Consistent marginals for a spin-(½, 1, ½, ½) Heisenberg branched chain with four sites and two pendant spins per cell

Each cell n ∈ ℤ has spins aₙ, bₙ, cₙ and dₙ of lengths ½, 1, ½ and ½ (ħ = 1), and

H = Σₙ [aₙ·bₙ + bₙ·cₙ + 2 (bₙ·dₙ + dₙ·bₙ₊₁)].

Bound the ground-state energy per cell, e, by requiring a cluster's density matrix to look translation invariant.

Gaps and percentages come from the printed, rounded numbers.

On the consecutive sites c₁, d₁, a₂, b₂, c₂, d₂ (written c₁…d₂), sharing each term equally among its copies gives

K = a₂·b₂ + b₂·c₂ + 2 (b₂·d₂ + d₁·b₂),

whose translates add up to H. The sectors of K begin at −2 − √7 ≈ −4.6458 for total spin ½ (9 multiplets), −2 − √7 ≈ −4.6458 for 3/2 (10), −1.732 for 5/2 (5) and 3 for 7/2 (1). So e ≥ −4.6458 (bounds are verified and rounded outwards). Averaged over translations, the true state has the same reduced density matrix (marginal) on c₁d₁ and c₂d₂, and minimizing ⟨K⟩ under that condition raises the bound to −4.5946. To see what matters, each row below requires one more operator to have the same mean on all its copies in the cluster. Each was picked for its gain and simplicity, from up to 13 tried at that step.

operator | copies' means in the previous optimal density matrix | e ≥ | part of the full gain so far
cₙ·dₙ | −0.07, 0.22 | −4.5946 | 100%

The multipliers of these conditions add terms that cancel between translates. Rounded, they give the certificate

K′ = a₂·b₂ + b₂·c₂ + 2 b₂·d₂ + 2 d₁·b₂ − 1.25 c₁·d₁ + 1.25 c₂·d₂.

The sectors of K′ begin at −4.446 for total spin ½, −4.5946 for 3/2, −1.725 for 5/2 and 3 for 7/2. So e ≥ −4.5946.

On b₁…d₂, equal shares give −4.560, and equal marginals on b₁c₁d₁ and b₂c₂d₂ give −4.386.

operator | copies' means in the previous optimal density matrix | e ≥ | part of the full gain so far
bₙ·cₙ | −0.98, −0.51 | −4.453 | 61%
cₙ·dₙ | 0.175, 0.249 | −4.389 | 98%

Rounded, the multipliers of these conditions give

K″ = a₂·b₂ + b₂·c₂ + b₁·d₁ + b₂·d₂ + 2 d₁·b₂ − 1.18 c₁·d₁ + 1.18 c₂·d₂.

The lowest sectors of K″ begin at −4.389 for total spin ½, −4.138 for 3/2 and −3.549 for 5/2. So e ≥ −4.389. The full −4.386 uses all the conditions, in a separate certificate.

Matrix-product states of bond dimension χ give e ≤ −4.051 (χ = 2), −4.153 (χ = 4), −4.181 (χ = 8) and −4.182 (χ = 16 to 32). The best product state found has −3.000, so the correlation energy is about 1.182. The table's three lower bounds impose no condition, equal means for the terms of H, and equal marginals. The gap from the third to −4.182 is given relative to the correlation energy.

best cluster tried of each length | states | no condition | terms of H | marginals | gap | time
d₁…d₂ | 48 | −4.6458 | −4.6458 | −4.6458 | 39% | 0.07 s
c₁…d₂ | 96 | −4.6458 | −4.6458 | −4.5946 | 35% | 0.04 s
b₁…d₂ | 288 | −4.560 | −4.450 | −4.386 | 17% | 0.09 s
b₁…a₃ | 576 | −4.560 | −4.450 | −4.314 | 11% | 0.2 s
d₁…d₃ | 1152 | −4.429 | −4.296 | −4.245 | 5.3% | 0.3 s
c₁…d₃ | 2304 | −4.429 | −4.296 | −4.230 | 4.1% | 0.9 s
c₁…a₄ | 4608 | −4.429 | −4.296 | −4.217 | 3.0% | 6 s

Hence −4.217 ≤ e ≤ −4.182. The lower bound comes from the marginals on c₁…a₄, by a separate certificate that is not printed. On c₁…a₄, operators outside H close 69% of the gap left at −4.296.

uncertified mean | optimum on 6 spins | on 11 | trial state
aₙ·bₙ | −0.587 | −0.730 | −0.732
bₙ·cₙ | −0.478 | −0.730 | −0.732
bₙ·dₙ | −0.930 | −0.689 | −0.680
dₙ·bₙ₊₁ | −0.834 | −0.689 | −0.680
cₙ·dₙ | 0.188 | 0.219 | 0.219

With coefficient g on O = bₙ·dₙ + dₙ·bₙ₊₁, equal marginals within c₁…a₄ and freshly optimized trial states with χ ≤ 16 give:

g | e ≥ | e ≤ | product state | gap | ⟨O⟩ at the optimum | in the trial state
0.5 | −2.2989 | −2.2963 | −1.5000 | 0.33% | −1.015 | −0.999
1 | −2.883 | −2.868 | −2.000 | 1.7% | −1.263 | −1.239
2 | −4.217 | −4.182 | −3.000 | 3.0% | −1.378 | −1.359
3 | −5.619 | −5.562 | −4.000 | 3.6% | −1.423 | −1.397
4 | −7.055 | −6.969 | −5.000 | 4.4% | −1.446 | −1.414